Laser alignment of dimethyl telluride at 200 GW/cm²

Treat dimethyl telluride (SMILES C[Te]C) as a rigid rotor with polarizabilities 11.91, 10.62 and 9.17 Å³ along its principal axes of inertia a, b and c (B3LYP/def2-SVPD), in a linearly polarized, nonresonant laser. With no angular momentum about the polarization, a state is a function of the polarization's direction n = (x, y, z) in that frame. In GHz, with L = −i n×∇ on the unit sphere, rounded rotational constants, a coupling of 0.3163 per Å³·GW/cm² and an isotropic shift dropped,

H = 8.14 L_x² + 5.79 L_y² + 3.54 L_z² − 173x² − 92y².

Ignoring nuclear spin, bound the ground level E, the distance δ to the lowest level that is odd under n → −n, and the alignment ⟨x²⟩. All claims are about this model, not about experiment.

Bounds, including derived ones, are rounded outwards (lower ones down, upper ones up). Percentages come from the printed numbers.

Write X = x², Y = y² and Z = z², so that X + Y + Z = 1. Since ‖(iL_x − w·yz)ψ‖² ≥ 0, L_x² ≥ w(Z − Y) − w²YZ for any real w, and cyclically for the other axes. The choices w = (−1.29, 4.84, −4.24) give

8.14 L_x² ≥ −10.5006(Z − Y) − 13.545774YZ,
5.79 L_y² ≥ 28.0236(X − Z) − 135.634224ZX,
3.54 L_z² ≥ −15.0096(Y − X) − 63.640704XY,

so H ≥ U ≈ −129.967X − 96.509Y − 38.524Z − 13.546YZ − 135.634ZX − 63.641XY. A quadratic on a triangle is lowest at a corner, or at a stationary point of an edge or of the inside. The corners give −129.967, −96.509 and −38.524, and the stationary points −133.566 at (0.837, 0, 0.163) and −133.546 at (0.763, 0.237, 0). Hence E ≥ −133.57, where the potential alone gives −173.

The table shows what each square is worth, with the other w's optimized again. If the w's add to zero, U is the local energy of the exponential of a quadratic form, as in Barta's method. Slack is the distance to the best upper bound below, −129.50248928, relative to the zero-point energy 43.5.

choice | bound | slack
all three free | −133.57 | 9.4%
sum zero: (−0.82, 4.9, −4.08) | −133.65 | 9.5%
without 8.14 L_x² | −133.85 | 10%
without 5.79 L_y² | −153.6 | 55%
without 3.54 L_z² | −142.0 | 29%

Here the third free parameter gains almost nothing over Barta's form.

From above, |x|⁴ has ⟨x²⟩ = 9/11 and energy 9.33·16/7 − 173·9/11 − 92/11, so E ≤ −128.58, too high by 2.1% of the zero-point energy. To converge, keep the spherical harmonics of one parity up to degree J (Ritz's upper bound), and among the rest replace the potential by −173. That lowers H and leaves only degree J + 2 coupled, while higher degrees lie above 3.54(J + 4)(J + 5) − 173.

J (even, odd) | E | odd level | δ | time
0, 1 | [−166, −88] | [−149, −112] | [−61, 54] | 10 ms
2, 3 | [−135, −124] | [−130.3, −128.1] | [−7, 7] | 10 ms
4, 5 | [−129.60, −129.28] | [−129.395, −129.355] | [−0.12, 0.25] | 10 ms
6, 7 | [−129.5032, −129.4993] | [−129.38558, −129.38525] | [0.1137, 0.1180] | 20 ms
8, 9 | [−129.502492, −129.502471] | [−129.3855249, −129.3855237] | [0.116946, 0.116969] | 30 ms
10, 11 | [−129.50248935, −129.50248928] | [−129.38552476, −129.38552474] | [0.116964, 0.116965] | 40 ms

This passes the three squares at J = 4. Without the laser δ would be 9.33, so it is now 0.013 of that. E is concave in the coefficient 173 of −x², with slope −⟨x²⟩. It is at least −127.9064 at 171 and −131.1028 at 175, and at most −129.5024 midway. So (−127.9064 + 129.5024)/2 ≤ ⟨x²⟩ ≤ (−129.5024 + 131.1028)/2, and the a axis of dimethyl telluride has 0.7980 ≤ ⟨x²⟩ ≤ 0.8002. The last Ritz state has means (0.799, 0.109, 0.092) for (X, Y, Z), uncertified.

Gaps and ratios use the printed bounds unless stated. Intermediate decimals and uncertified values are each rounded from full precision.